Rydberg blockade on an 18-site patch of the triangular lattice, at detuning Δ = 1

18 atoms sit on a triangular grid of spacing 1 (dots are empty):
   .   1   2   .
 .   3   4   5
   6   7   8   9
10  11  12  13
  14  15  16   .
 .  17  18   .
A radius of 1.9 blockades 66 pairs. No such pair may be doubly excited. In units of half the Rabi frequency, H = −Σ σˣᵢ − Δk on the allowed configurations, where k counts excited atoms and Δ = 1. Bound the lowest energy E₀.

Bounds, including those on Hψ/ψ, ⟨k⟩ and the cliques' levels, are rounded outwards (lower ones down, upper ones up). Widths come from the printed bounds.

Keeping the blockade only inside the cliques {1,2,3,4}, {5,7}, {6,10,11,14}, {8,9,12,13}, {15,16,17,18} enlarges the space, which can only lower the energy. Each clique is then a superatom whose drive grows as √size, with lowest level −(1 + √(1 + 4×4))/2 > −2.562 and −(1 + √(1 + 4×2))/2 = −2, so E₀ ≥ −4×2.562 − 2 = −12.248.

Off-diagonal elements are ≤ 0, so E₀ ≥ min Hψ/ψ for any ψ > 0 (Barta). The N(k) configurations with k excitations leave at most F(k) atoms free to be excited. Take ψ = 0.68ᵏ. Then Hψ/ψ (last column) is lowest for an excited set that leaves the most free:
k | N | such a set | its free atoms | F | −k/0.68 − k − 0.68F ≥
0 | 1 | {} | {1…18} | 18 | −12.24
1 | 18 | {1} | {6,8…18} | 12 | −10.64
2 | 87 | {2,9} | {6,7,10,11,14…18} | 9 | −11.07
3 | 130 | {1,6,9} | {15,16,17,18} | 4 | −10.14
4 | 58 | {2,7,9,14} | {16} | 1 | −10.57
5 | 2 | {2,7,9,14,16} | {} | 0 | −12.36
So this ψ gives E₀ ≥ −12.36. From above, ψ = 0.65ᵏ weights the rows by N×0.4225ᵏ ≈ 1, 7.61, 15.5, 9.80, 1.85, 0.0269. The unrounded weights give ⟨k⟩ ≥ 2.111, so E₀ ≤ −(1 + 2/0.65)⟨k⟩ ≤ −8.60.

Now let ψ be any function of k. Barta gives E₀ ≥ −10.63 if every ratio r(k) = ψ(k+1)/ψ(k) has F(k)r(k) ≤ 10.63 − k − k/r(k−1). Rounding each down:
  r(0) = 10.63/18 → 0.59
  r(1) = (10.63 − 1 − 1/0.59)/12 → 0.661
  r(2) = (10.63 − 2 − 2/0.661)/9 → 0.622
  r(3) = (10.63 − 3 − 3/0.622)/4 → 0.701
  r(4) = (10.63 − 4 − 4/0.701)/1 → 0.923
and finally 10.63 − 5 − 5/0.923 ≈ 0.21 ≥ 0. This is a tridiagonal eigenproblem with squared off-diagonals (k+1)F(k) = 18, 24, 27, 16, 5. Rayleigh's upper bound replaces F(k) by its mean (k+1)N(k+1)/N(k), giving 18, 2²×87/18 ≈ 19.3, 3²×130/87 ≈ 13.4, 4²×58/130 ≈ 7.14, 5²×2/58 ≈ 0.862.

Or each excited atom brings its own factor:
atoms | neighbours | factor | true occupation ≈
1, 18 | 1: {2,3,4,5,7} | 0.52 | 0.19
2, 17 | 2: {1,3,4,5,8} | 0.75 | 0.23
9, 10 | 9: {4,5,8,12,13} | 0.75 | 0.33
3, 16 | 3: {1,2,4,6,7,8,11} | 0.75 | 0.13
5, 14 | 5: {1,2,4,7,8,9,13} | 0.75 | 0.07
6, 13 | 6: {3,4,7,10,11,12,14} | 0.52 | 0.13
4, 15 | 4: {1,2,3,5…9,12} | 0.52 | 0.02
8, 11 | 8: {2,3,4,5,7,9,11,12,13,16} | 0.52 | 0.03
7, 12 | 7: {1,3,4,5,6,8,10,11,12,13,15} | 0.75 | 0.06
Of the 296 configurations, none is worse than the first of these three:
  {1,6,8,15} excited, none free: −4 − 4/0.52 ≥ −11.693
  {1,6,8,18} excited, none free: −4 − 4/0.52 ≥ −11.693
  {1,6,13,18} excited, none free: −4 − 4/0.52 ≥ −11.693
So E₀ ≥ −11.693, against −12.36 with one factor.

Barta's and Rayleigh's bounds, each optimized separately, with parameters counted after symmetry and widths relative to the 4.0798 that driving provably gains below −5:
  ψ(k), from the two tridiagonal eigenvalues (5 parameters): [−10.6203, −8.7041], 47%
  a factor per excited atom (9 parameters): [−11.6694, −8.9649], 66%
  × a function of k (13 parameters): [−10.2851, −8.9864], 32%
  × a factor per free atom (22 parameters): [−9.4538, −9.0629], 9.6%
  × pair factors at distance 2 in the blockade graph (56 parameters, 0.1 s): [−9.1995, −9.0761], 3.0%
  eigenvector (all 296 configurations): [−9.0799, −9.0798]

Elsewhere ψ(k) gives [−3.55, −3.30] at Δ = −4, [−8.29, −6.86] at Δ = 0, [−13.58, −11.36] at Δ = 2 and [−100.26, −100.04] at Δ = 20. For large Δ the ends approach −5Δ − 5/Δ and −5Δ − 0.862/Δ.